Onsager's lower bound for Sn⁷⁺

Sn⁷⁺ (technetium-like tin) has 43 electrons and a fixed nucleus, with H = Σᵢ(−½∇ᵢ² − 50/rᵢ) + W (continuum, nonrelativistic, atomic units), where W sums 1/rᵢⱼ over 903 pairs. Bound its lowest energy E by replacing W with a one-electron potential.

Bounds are rounded outwards (lower ones down, upper ones up). Gaps and percentages come from the printed numbers.

The Hartree–Fock determinant [Kr] 4d⁷ ⁴F gives E ≤ −6009. Its repulsion, 2100, is a spherical Hartree energy of 2255 less X = 155 for exchange and self-interaction. Dropping W leaves hydrogenic shells with 2, 8, 18 and 15 electrons, so E ≥ −50²(2/2 + 8/8 + 18/18 + 15/32) ≥ −8672.

Smear each electron into a unit cloud ∝ exp(−|x − xᵢ|²/s²). By Newton's theorem two clouds repel by at most 1/rᵢⱼ, and the 43 clouds minus any screening charge σ have positive Coulomb energy, a square that we drop. If σ is a sum of Gaussians with charges q and radii a,

W ≥ Σᵢu(rᵢ) − D,  u(r) = Σq erf(r/√(a² + s²))/r − 1/(√(2π)s),  D = ΣΣqq′/√(π(a² + a′²)).

The electrons are now independent, so E is at least the sum of the 43 lowest levels of −½∇² − 50/r + u, less D. One Gaussian, with q = 34.2, a = 0.24 and s = 0.081, makes u = 34.2 erf(r/√0.064161)/r − 1/(0.081√(2π)) and D = 34.2²/(0.24√(2π)) ≤ 1944.25. Sturm counts bound the levels from below, per electron: 1s² −1103.52, 2s² −177.27, 2p⁶ −173.99, 3s² −40.08, 3p⁶ −36.35, 3d¹⁰ −27.68, 4s² −19.28, 4p⁶ −18.00, 4d⁷ −15.48, so E ≥ −4435.50 − 1944.25 ≥ −6380.

Mean radii run from 0.030 to 0.98, so let each electron take, at each r, the allowed s that makes u largest. Each row refits the parameters (the first four rows start from the later ones), and its gap is measured from −6009.

Gaussians in σ | total charge | allowed widths | E ≥ | gap | gap/X | seconds
1 | 34.2 | 0.081 | −6380 | 371 | 2.39 | 0.5
4 | 42.8 | 0.069 | −6290 | 281 | 1.81 | 0.5
4 | 43 | 0.041, 0.13 | −6204 | 195 | 1.26 | 0.6
4 | 43.06 | 0.036, 0.086, 0.23 | −6179 | 170 | 1.10 | 0.7
1 | 33.2 | all | −6299 | 290 | 1.87 | 0.3
2 | 39.8 | all | −6175 | 166 | 1.07 | 0.4
3 | 42.6 | all | −6157 | 148 | 0.955 | 1
4 | 42.8 | all | −6155 | 146 | 0.942 | 2

Of the first row's gap, more Gaussians alone remove 24%, free widths alone 22%, and both 61%.

With the single width 0.069, (q, a) = (0.9, 0.07), (6.7, 0.1), (17.5, 0.25), (17.7, 0.76) gives D ≤ 2087.40 and, per electron, the lower bounds 1s² −1083.38, 2s² −169.14, 2p⁶ −163.14, 3s² −38.53, 3p⁶ −34.81, 3d¹⁰ −26.44, 4s² −13.44, 4p⁶ −12.14, 4d⁷ −9.74, so E ≥ −4202.10 − 2087.40 ≥ −6290.

The last row's (q, a) = (1.8, 0.03), (6.2, 0.089), (17, 0.25), (17.8, 0.74) gives D ≤ 2219.80 (the unrounded sum of self-energies near 43.1, 172, 461, 171 and cross terms near 134, 137, 48.8, 448, 167, 437). At a few radii, with one term for each Gaussian and the smeared electron's self-energy last, adding the terms as rounded:

r | best s | u(r) | screened charge 50 − ru
0.02 | 0.022 | 50 + 75 + 76 + 27 − 18 = 210 | 45.8
0.05 | 0.030 | 32.6 + 68.0 + 75.2 + 27.1 − 13.3 = 189.6 | 40.5
0.1 | 0.046 | 17.8 + 52.2 + 71.7 + 26.9 − 8.7 = 159.9 | 34.0
0.2 | 0.077 | 9.0 + 30.5 + 61.2 + 26.4 − 5.2 = 121.9 | 25.6
0.5 | 0.17 | 3.60 + 12.40 + 33.34 + 23.08 − 2.35 = 70.07 | 15.0
1 | 0.35 | 1.80 + 6.20 + 16.98 + 16.30 − 1.14 = 40.14 | 9.9
2 | 0.82 | 0.90 + 3.10 + 8.49 + 8.81 − 0.49 = 20.81 | 8.4

Its lowest levels, beside those of the bare nucleus:

subshell | electrons | −50²/2n² | level ≥ | running sum
1s | 2 | −1250 | −1047.07 | −2094.14
2s | 2 | −313 | −160.93 | −2416.00
2p | 6 | −313 | −151.83 | −3326.98
3s | 2 | −139 | −35.48 | −3397.94
3p | 6 | −139 | −31.57 | −3587.36
3d | 10 | −139 | −24.12 | −3828.56
4s | 2 | −78.1 | −9.44 | −3847.44
4p | 6 | −78.1 | −8.05 | −3895.74
4d | 7 | −78.1 | −5.62 | −3935.08

So E ≥ −3935.08 − 2219.80 ≥ −6155, and the gap of 146 is 2.4% of the upper bound's size and 7.0% of the repulsion. Deleting each Gaussian in turn, without refitting, costs 43, 230, 603 and 190.

Evaluating each step in the determinant splits the gap (uncertified):

source | first row | last row
smearing | 164 | 63
square: clouds about their spherical mean | 115 | 80
square: that mean minus σ | 80 | 1
the rest: orbital relaxation, mesh and rounding | 12 | 2

The hole energy, u minus the potential of σ, stands in for exchange. Per electron:

orbital | ⟨r⟩ | s there | exchange | hole energy | ratio
1s | 0.030 | 0.024 | −17.2 | −26.3 | 1.5
2s | 0.13 | 0.055 | −6.75 | −11.8 | 1.7
2p | 0.11 | 0.049 | −6.64 | −13.2 | 2.0
3s | 0.35 | 0.12 | −3.15 | −5.67 | 1.8
3p | 0.34 | 0.12 | −3.00 | −5.88 | 2.0
3d | 0.31 | 0.11 | −2.75 | −6.04 | 2.2
4s | 0.83 | 0.29 | −1.30 | −2.47 | 1.9
4p | 0.87 | 0.30 | −1.14 | −2.38 | 2.1
4d | 0.98 | 0.34 | −0.920 | −2.11 | 2.3

Summed over the determinant's electrons, hole energies overshoot exchange by 18, 49, 55 and 18 in shells n = 1, 2, 3 and 4. The gap is 28 times the 4d orbital's binding energy, 5.15, far too coarse for ionization energies.